Enclosing the natural occupation numbers of acenaphthylene

Acenaphthylene, C₁₂H₈, has the SMILES C1=Cc2cccc3cccc1c23, whose order numbers its heavy atoms. It is held planar, with these (y, z) in Å and their images under y → −y: C1 (−0.68, −2.38), C3 (1.16, −0.99), C4 (2.39, −0.36), C5 (2.43, 1.07), C6 (1.28, 1.84), C7 (0, 1.22), C12 (0, −0.18). Hydrogens lie on the outer bisectors, with C–H = 1.09 Å. Ĥ is the Coulomb Hamiltonian of 8 of its 12 valence π electrons (72 electrons in all are frozen) in 8 orbitals: π₃² π₄² π₅² π₆² of Hartree–Fock (RHF) in 6-31G, and the lowest 4 of the 6 virtual π combinations closest to the STO-3G space. Its rounded integrals define a finite-basis problem, not the continuum one. Energies are in mEh, with totals counted from E(RHF) = −458.908 Eh. The Fock levels are π₃ −443 (18% each on C1 and C2), π₄ −319 (22% on C7), π₅ −299 (17% each on C11 and C3), π₆ −298 (24% each on C1 and C2), π₇ 118 (14% each on C6 and C8), π₈ 215, π₉ 297 (20% each on C1 and C2) and π₁₀ 302 (16% each on C6 and C8). Percentages are uncertified weights of orbitals on atoms and, below, of vectors in excitations i → a of the RHF determinant (only the largest are listed).

ψ is the lowest of 900 ¹A₁ states (in C₂v), and n₁ ≥ … ≥ n₈ are the eigenvalues of its spin-summed one-electron density matrix. Given sharp floors L under its energy and β under the next level, bound them from the energies E and occupations of trial states φ: configuration interaction truncated by excitation rank. Bounds are rounded outwards. Widths are taken from the printed bounds; other table entries, intermediate steps and diagnostics use unrounded values.

As an exception, sums of occupations come from their rounded bounds. The margin (±) from Weyl's inequality is rounded up.

The second ¹A₁ level (77% π₅ → π₇), rounded down, is β = 204. A verified Cholesky factorization of Ĥ − β plus a rank-one term proves that only ψ lies below it (this step needs the whole matrix, and is not timed below). A converged Temple bound gives L ≈ −62.1703. By Eckart, the angle between φ and ψ has sin²θ ≤ (E − L)/(β − L). Half of any orbital's occupation is a probability, sin²α, and no measurement separates two states by more than their angle, so α moves by at most θ. By min–max this holds for each n_k.

CISD lies 3.7839 above L, so θ ≤ arcsin √(3.7839/266.170) ≈ 0.1196. Its n₅ = 0.0606 has α = 0.1750, so ψ's lies between 2 sin²(0.1750 − θ) and 2 sin²(0.1750 + θ), in [0.006, 0.169]. Its n₄ = 1.9507 has α = 1.4131, so ψ's lies between 2 sin²(1.4131 − θ) and 2 sin²(1.4131 + θ), in [1.850, 1.998]. Weyl's inequality with the trace distance gives only n₅ = 0.0606 ± 0.239, which does not even prove it positive. The last column divides by the uncertified true n₅ = 0.0733.
φ | dimension | ms to find φ | E − L | θ ≤ | true θ (uncertified) | n₄ of φ | of ψ | n₅ of φ | of ψ | width/n₅
RHF | 1 | <0.1 | 62.2 | 0.505 | 0.30 | 2 | [1.532, 2] | 0 | [0, 0.468] | 6.4
CISD | 81 | 0.4 | 3.78 | 0.120 | 0.058 | 1.9507 | [1.850, 1.998] | 0.0606 | [0.006, 0.169] | 2.2
CISDT | 289 | 3 | 3.14 | 0.109 | 0.052 | 1.9489 | [1.858, 1.995] | 0.0630 | [0.009, 0.161] | 2.1
CISDTQ | 611 | 18 | 0.0781 | 0.0172 | 0.0064 | 1.9409 | [1.928, 1.952] | 0.0729 | [0.060, 0.087] | 0.37
CISDTQ5 | 819 | 45 | 0.0533 | 0.0142 | 0.0052 | 1.9408 | [1.930, 1.951] | 0.0730 | [0.062, 0.085] | 0.31
CISDTQ56 | 891 | 60 | 0.000372 | 0.00119 | 0.00037 | 1.9406 | [1.9398, 1.9415] | 0.0733 | [0.0724, 0.0742] | 0.025

With CISDTQ56's θ ≤ 0.00119:
occupation | φ's natural orbital | in φ | α | in ψ
n₁ | 91% π₃ | 1.9745 | 1.4577 | [1.9739, 1.9751]
n₂ | 64% π₄ | 1.9586 | 1.4264 | [1.9578, 1.9593]
n₃ | 68% π₆ | 1.9466 | 1.4066 | [1.9458, 1.9474]
n₄ | 100% π₅ | 1.9406 | 1.3976 | [1.9398, 1.9415]
n₅ | 100% π₇ | 0.0733 | 0.1926 | [0.0724, 0.0742]
n₆ | 97% π₈ | 0.0415 | 0.1446 | [0.0408, 0.0423]
n₇ | 97% π₁₀ | 0.0354 | 0.1335 | [0.0347, 0.0361]
n₈ | 100% π₉ | 0.0294 | 0.1216 | [0.0288, 0.0300]

The weak occupations, from n₅ on, add up to [0.1767, 0.1826], while 8 less the others gives [0.1767, 0.1827]. Between 0.02 and 1.98, a common rule for choosing active orbitals, lie n₁ to n₈, and provably no others. Lowering L by 0.1 would widen n₅ to [0.059, 0.089], by 1 to [0.034, 0.127] and by 10 to [0, 0.281].